The anatomy of a DQG certificate for triplet Be₂, (4e, 8o)

The bond length is set to 2.05 Å. H is the Coulomb Hamiltonian of 4 electrons in the 8 natural orbitals of a ³B₁u CASSCF/def2-SVP solution, with 2 inner orbitals (1 ag, 1 b₁u) kept full. This finite model is defined by its integrals in double precision, and its lower bounds say nothing about the continuum.

Orbitals (D2h labels; main atomic weights):
1 (ag): σ; Be 2s 83%, Be 2p 16%
2 (ag): σ; Be 2p 83%, Be 2s 16%
3 (b₁u): σ*; Be 2s 84%, Be 2p 16%
4 (b₂u), 5 (b₃u): π; Be 2p 98%
6 (b₂g), 7 (b₃g): π*; Be 2p 100%
8 (b₁u): σ*; Be 2p 83%, Be 2s 16%

The determinant Φ with occupations |21100000⟩ and unpaired spins up lies at −29.1104 hartree. E is H's lowest triplet eigenvalue, in millihartree (mEh) from there, and −E will be called the correlation energy. Which spin and symmetry blocks of the D, Q and G conditions carry the lower bound, and which squares hold its slack?

Energy bounds are rounded outwards (lower ones down, upper ones up). The gaps and percentages that follow come from the printed numbers, except the channels' shares in Φ and Ψ, which are rounded to add up to 100%.

⟨H⟩ is linear in the one- and two-electron density matrices (the moments), so its minimum under conditions that every state obeys is a lower bound, here certified in interval arithmetic. The minimizing moments are called the optimum. With annihilators a, occupations n = a†a and their total N, ⟨B†B⟩ ≥ 0 for any linear combination B of monomials aa (D), a†a† (Q) or a†a (G). For aaa (T1) or a†aa (T2), the three-electron terms cancel in ⟨B†B + BB†⟩ ≥ 0. T2′ is ⟨B†B + CC†⟩ ≥ 0, where C is of type a†aa and B adds single annihilators to it. The moments are averaged over the triplet (Φ's and Ψ's below, too), and obey the sum rules ⟨S²⟩ = 2 and ⟨X(N − 4)⟩ = 0 for X = 1 or a†a. So the 4 electrons form 2 singlet and 4 triplet pairs, and the 12 holes 20 and 46. The singlet operators are P(p,q) = (a_p↑a_q↓ + a_q↑a_p↓)/√2, P(p,p) = a_p↑a_p↓ and C(p,q) = (a†_p↑a_q↑ + a†_p↓a_q↓)/√2, and the triplets are represented by R(p,q) = a_p↑a_q↑ and M(p,q) = a†_p↑a_q↓. Each condition thus splits into a singlet and a triplet channel, which are matrices with a row for each operator.

Full CI (48 ³B₁u functions) gives a state Ψ with the leading weights |21100000⟩ 0.947, |01120000⟩ 0.012, |01102000⟩ 0.012, |11001100⟩ 0.0085, |11010010⟩ 0.0085, |01100002⟩ 0.0026 and occupations 1.919, 0.992, 0.985, 0.034, 0.034, 0.012, 0.012, 0.012. Another triplet lies only about 19 mEh higher, so an optimum may resemble a mixture of states more than Ψ. Ψ proves E ≤ −29.48 and is numerically exact, so a lower bound's gap to that is its own slack. DQG gives E ≥ −45.97 in 0.09 s, a gap of 16.49 mEh, or 56% of the correlation energy.

The multipliers found write H − L = Σ w B†B, with L the bound and w ≥ 0 in mEh, up to the sum rules and the spin average. So in Φ the squares add up to −L = 45.97 mEh. These are the largest, with the leading terms of each normalized B (all such details are uncertified).
block | terms of B that annihilate Φ | its other terms | w | ⟨B†B⟩ in Φ | product
D singlet Ag | 0.45 P(6,6) + 0.45 P(7,7) + 0.40 P(8,8) + … | 0.19 P(1,1) + 0.05 P(1,2) | 266 | 0.037 | 9.84
G singlet B₂u | 0.82 C(1,4) − 0.52 C(3,7) − 0.13 C(7,8) + … | 0.19 C(4,1) − 0.10 C(7,3) + … | 194 | 0.040 | 7.76
G singlet B₃u | 0.82 C(1,5) − 0.52 C(3,6) − 0.13 C(6,8) + … | 0.19 C(5,1) − 0.10 C(6,3) + … | 194 | 0.040 | 7.76
D singlet B₁u | 0.56 P(4,7) + 0.56 P(5,6) − 0.45 P(2,3) + … | −0.19 P(1,3) | 260 | 0.018 | 4.68
That is 65% of the sum.

In Ψ they add up to the gap, and the bound would be exact if every B annihilated Ψ. These are the largest there.
block | terms of B that annihilate Φ | its other terms | w | ⟨B†B⟩ in Ψ | product
G singlet Ag | 0.64 C(1,2) − 0.53 C(3,8) + … | 0.36 C(3,3) − 0.33 C(1,1) + 0.24 C(2,2) + 0.08 C(2,1) + … | 232 | 0.012 | 2.78
D singlet Ag | 0.45 P(6,6) + 0.45 P(7,7) + 0.40 P(8,8) + … | 0.19 P(1,1) + 0.05 P(1,2) | 266 | 0.0050 | 1.33
G singlet B₂u | 0.82 C(1,4) − 0.52 C(3,7) − 0.13 C(7,8) + … | 0.19 C(4,1) − 0.10 C(7,3) + … | 194 | 0.0064 | 1.24
G singlet B₃u | 0.82 C(1,5) − 0.52 C(3,6) − 0.13 C(6,8) + … | 0.19 C(5,1) − 0.10 C(6,3) + … | 194 | 0.0064 | 1.24
That is 40% of the sum.

Each channel's share of those two sums, over all its squares before rounding, and the bound without it:
channel | rows | in Φ | in Ψ | E ≥ without it | factor on the gap
D singlet | 36 | 43% | 35% | −111.5 | ×4.97
D triplet | 28 | < 1% | 7% | −50.9 | ×1.30
Q singlet | 36 | 5% | 6% | −46.35 | ×1.02
Q triplet | 28 | < 1% | < 1% | −45.97 | ×1.00
G singlet | 64 | 48% | 45% | −165.6 | ×8.25
G triplet | 64 | 4% | 7% | −47.92 | ×1.12

Without the G singlet, the optimum violates G, for example on orbitals 1 [σ] and 3 [σ*]. For B = a†₁↑a₃↑, B†B = (1−n₁↑)n₃↑ = n₃↑ − n₁↑n₃↑ has the mean 0.017 in Ψ, but −0.067 in that optimum.

Without the D singlet, the optimum violates D, for example on orbital 4 [π]. For B = a₄↓a₄↑, B†B = n₄↑n₄↓ has the mean 0.013 in Ψ, but −0.072 in that optimum.

Without the D triplet, the optimum violates D, for example on orbitals 4 [π] and 7 [π*]. For B = a₇↑a₄↑, B†B = n₄↑n₇↑ has the rounded mean 0.000 in Ψ, but −0.009 in that optimum.

Without the G triplet, the optimum violates G, for example on orbitals 1, 2 [σ]. Take B₁ = a†₁↑a₂↓ and B₂ = a†₁↑a₁↓.
rounded mean of | Ψ | optimum
B₁†B₁ = (1−n₁↑)n₂↓ = n₂↓ − n₁↑n₂↓ | 0.020 | 0.020
B₂†B₂ = (1−n₁↑)n₁↓ = n₁↓ − n₁↑n₁↓ | 0.013 | −0.007
B₁†B₂ = (1 − n₁↑)a†₂↓a₁↓ | −0.002 | −0.053
The last column's −0.007 for B₂ is already impossible, and the cross term makes it worse. For B = B₁ + B₂, ⟨B†B⟩ = 0.020 − 0.007 − 2×0.053 = −0.093, against 0.029 in Ψ.

Dropping a single symmetry block of G gives these lower bounds, and factors on the gap.
symmetry | rows | singlet | triplet
Ag | 12 | −67.5 (×2.31) | −46.98 (×1.06)
B₁g | 4 | −46.05 (×1.00) | −45.97 (×1.00)
B₂g | 8 | −46.25 (×1.02) | −45.97 (×1.00)
B₃g | 8 | −46.25 (×1.02) | −45.97 (×1.00)
Au | 4 | −45.97 (×1.00) | −45.97 (×1.00)
B₁u | 12 | −122.4 (×5.63) | −46.83 (×1.05)
B₂u | 8 | −65.8 (×2.20) | −45.97 (×1.00)
B₃u | 8 | −65.8 (×2.20) | −45.97 (×1.00)

Adding three-index channels to DQG, one at a time:
added | rows | E ≥ | gap closed | seconds
T1 doublet | 168 | −44.47 | 9.1% | 0.1
T1 quartet | 56 | −45.97 | 0% | 0.1
T2′ doublet | 520 | −32.67 | 81% | 0.6
T2′ quartet | 224 | −44.40 | 9.5% | 0.2
all four | 968 | −32.67 | 81% | 1.1